A Delsarte–Yudin test of an eigenspace embedding of the Taylor graph of Conway's group Co3 as a ground state of 1/r on S²²

N = 552 classical particles lie on the unit sphere in ℝ²³, and r is the chord between two. The energy E sums 1/r over all 152076 pairs, and E₀ is its minimum. The candidate is the vertices of the Taylor graph of Conway's group Co3, which is distance-regular with intersection array {275, 112, 1; 1, 112, 275}, projected on the eigenspace 55 of its adjacency matrix and normalized.

Bounds are rounded outwards (lower ones down, upper ones up).

A vertex has 275, 275, 1 others at graph distances 1, 2, 3. The eigenvalue equation for the inner products t_i at distance i reads 275t₁ = 55, 1 + 162t₁ + 112t₂ = 55t₁, 112t₁ + 162t₂ + t₃ = 55t₂, so they are 1/5, −1/5, −1. Their squares sum to 24 over all vertices, which confirms the dimension 552/24 = 23.

With t = x·y = 1 − r²/2, a pair has f(t) = 1/(2 − 2t)^(1/2). The zonal polynomials of S²² are P₁ = t, P₂ = (23t² − 1)/22, P₃ = (25t³ − 3t)/22, P₄ = (225t⁴ − 50t² + 1)/176, P₅ = (261t⁵ − 90t³ + 5t)/176, P₆ = (8091t⁶ − 3915t⁴ + 405t² − 5)/4576, … Decimals are calculated from unrounded values, and then rounded.
t | partners n | f | P₂ | P₃ | P₄ | P₅
−1 | 1 | 0.5 | 1 | −1 | 1 | −1
−1/5 | 275 | 0.6454972244 | −1/275 | 1/55 | −1/275 | −71/34375
1/5 | 275 | 0.790569415 | −1/275 | −1/55 | −1/275 | 71/34375
So E/N = ½ Σ n f = 197.7091629. The candidate's structure factors S_k = 1 + Σ n P_k are S₁ = 0, S₂ = 0, S₃ = 0, S₄ = 0, S₅ = 0, S₆ = 21576/8125, so it's a 5-design. Any configuration's S_k are sums of squares, and for h = Σ c_k P_k,
2E/N = 552c₀ − h(1) + Σ n (f − h) + Σ_(k≥1) c_k S_k.
A bound needs h ≤ f and c₁, c₂, … ≥ 0.

Equality needs h to touch f at each of the candidate's values of t, tangentially except at −1. That takes degree 4, which the design's strength covers. The divided differences of f at −1, −1/5, −1/5, 1/5, 1/5 are
order 0: 0.5, 0.6454972244, 0.6454972244, 0.790569415, 0.790569415
order 1: 0.1818715305, 0.2689571768, 0.3626804767, 0.4941058844
order 2: 0.108857058, 0.2343082497, 0.3285635193
order 3: 0.1045426598, 0.2356381741
order 4: 0.1092462619
Newton's products expand as
t + 1 = 1 + P₁
(t + 1)(t + 1/5) = 28/115 + (6/5) P₁ + (22/23) P₂
(t + 1)(t + 1/5)² = 58/575 + (14/25) P₁ + (154/115) P₂ + (22/25) P₃
(t + 1)(t + 1/5)²(t − 1/5) = 12/2875 + (12/125) P₁ + (1892/5175) P₂ + (132/125) P₃ + (176/225) P₄
So h = 0.7193770146 + 0.3815315306 P₁ + 0.2840612554 P₂ + 0.2073615932 P₃ + 0.08545485377 P₄. The slack f − h = (t + 1)(t + 1/5)²(t − 1/5)² f⁽⁵⁾(ξ)/120 is nonnegative, like every derivative of f.

Hence E₀/N ≥ (552c₀ − h(1))/2 ≈ (552 × 0.7193770146 − 1.677786248)/2. Both slack sums vanish exactly on the candidate, so it is a ground state, and 197.709162 ≤ E₀/N ≤ 197.709163. Newton's products have no negative coefficient on P₁, P₂, …, so the proof works for every f with nonnegative derivatives: the candidate is universally optimal in Cohn and Kumar's sense.

Lower degrees give 194.6 (degree 1, contacts at −0.002), 196.3 (degree 2, contacts at −1, 0.04) and 197.662 (degree 3, contacts at −0.226, 0.184).